The ground-state spin of Fe₈ as a triply bridged double cubane

All 8 sites are Fe³⁺ (s = 5/2). H = Σ J Sᵢ·Sⱼ over 15 bonds (model values, cm⁻¹):
J = 50 on 1–2, 1–3, 1–4, 2–3, 2–4, 3–4, 5–6, 5–7, 5–8, 6–7, 6–8, 7–8
J = 20 on 2–7, 3–6, 4–5
Without diagonalizing, which total spin from 0 to 20 has the least energy E(S)? M is the total Sᶻ.

Bounds are rounded outwards (lower ones down, upper ones up) unless marked “about”. Differences and the percentage come from the printed bounds.

Lieb–Mattis fails on the loop 1–2–3–1, with its 3 antiferromagnetic bonds. A best collinear state turns 2, 3, 5, 8 down and frustrates 1–4, 2–3, 5–8, 6–7, for an energy −4125 + 2×1250 = −1625 and |M| = 0.

S(A) sums the spins on the sites A, and a ⊗ b → c gives the sizes of two spins and of their sum. In a coupled state Sᵢ acts as gᵢS(A) (projection theorem), with g = 1 at first. Joining A to B adds the energy K times the product S(A)·S(B), where K = Σ J gᵢgⱼ over the bonds between them:
  Align S(2,4) to 5: g = 1/2, inner bonds 50×6.25 = 312.5.
  Align S(5,7) to 5: g = 1/2, inner bonds 50×6.25 = 312.5.
  S(5,7) with S₈, 5 ⊗ 5/2 → 5/2: product (8.75 − 30 − 8.75)/2 = −15, K = 2×50×(1/2) = 50, energy −750; g scales by (30 − 15)/8.75 = 12/7 and −5/7.
  S₃ with S(5,7,8), 5/2 ⊗ 5/2 → 5: product (30 − 8.75 − 8.75)/2 = 6.25, K = 0, energy 0; g scales by 1/2 and 1/2.
  S₁ with S(2,4), 5/2 ⊗ 5 → 5/2: product (8.75 − 8.75 − 30)/2 = −15, K = 2×50×(1/2) = 50, energy −750; g scales by (8.75 − 15)/8.75 = −5/7 and 12/7.
  S(1,2,4) with S₆, 5/2 ⊗ 5/2 → 5: product (30 − 8.75 − 8.75)/2 = 6.25, K = 0, energy 0; g scales by 1/2 and 1/2.
  S(1,2,4,6) with S(3,5,7,8), 5 ⊗ 5 → 0: product (0 − 30 − 30)/2 = −30, K = 2×50×(−5/14)×(1/2) + 4×50×(3/7)×(1/2) + 2×20×(3/7)×(3/7) + 20×(1/2)×(1/2) = 1830/49, energy −54900/49.
So min E ≤ 2×312.5 − 2×750 − 54900/49 = −97775/49, with S = 0. A matrix-product state certifies E(0) ≤ −2051.1. Any sector with a lower bound above that is out.

Split H − 100M into solvable pieces, whose minima add up to a lower bound. M′ is a piece's own M:
  20 S₂·S₇ is least at 5/2 ⊗ 5/2 → 0: 20×(−8.75) = −175; likewise S₃·S₆ and S₄·S₅
  25 S(1,2,3,4)² − 100M′ is least at spin 1: 25×2 − 100×1 = −50; likewise S(5,6,7,8)²
The pieces' fields total 100 on every site. Subtract the squares' s(s+1) terms, 1750. The sum is −3×175 − 2×50 − 1750 = −2375, so at M = S, E(S) ≥ −2375 + 100S. That reaches −2051.1 at S ≈ 3.24, and excludes S ≥ 4.

A moment bound minimizes ⟨H⟩ requiring only ⟨O†O⟩ ≥ 0 for spin polynomials O of a given degree (at degree 3, scalars and vectors on connected sites), and that S² acts as S(S+1) in the moments used. Optimality adds two facts about a sector's lowest state: ⟨[H, Sᵢ·Sⱼ×Sₖ]⟩ = 0, and ⟨[O, [H, O]]⟩ ≥ 0 for O = Σ c Sᵢ·Sⱼ. Certified bounds on E(S) (costs are for S = 0), with a dash where one wasn't run:
S | multiplets | degree 1 (6 moments, <0.1 s) ≥ | degree 2 (59, <0.1 s) ≥ | + optimality (59, 0.1 s) ≥ | + degree 3 (305, 1 s) ≥ | trial ≤
0 | 2666 | −2275.1 | −2078.1 | −2076.9 | −2057.9 | −2051.1
1 | 7700 | −2250.1 | −2053.3 | −2052.0 | −2034.1 | −2025.2
2 | 11,900 | −2200.1 | −2003.3 | – | – | –
3 | 14,875 | −2125.1 | −1926.8 | – | – | –
The spins not listed are already excluded.

Degree 1 removes none; degree 2 removes S = 2 and 3; optimality removes none; degree 3 removes S = 1. E(0) is enclosed to 6.8 cm⁻¹ (0.33% of 2051.1). So the ground state has S = 0, as the collinear state suggests. The lowest level of another spin lies between −2034.1 + 2051.1 = 17 and −2025.2 + 2057.9 = 32.7 cm⁻¹ higher. In H − hM, no higher spin crosses before h = 17 cm⁻¹, about 18 T at g = 2 (0.9337 cm⁻¹ per tesla).

Uncertified, symmetrized ⟨Sᵢ·Sⱼ⟩ at S = 0 in the last relaxation (trial state in brackets), for one bond of each symmetry class: −2.94 (−2.85) on 1–2, −2.56 (−2.64) on 2–3, −6.76 (−6.70) on 2–7.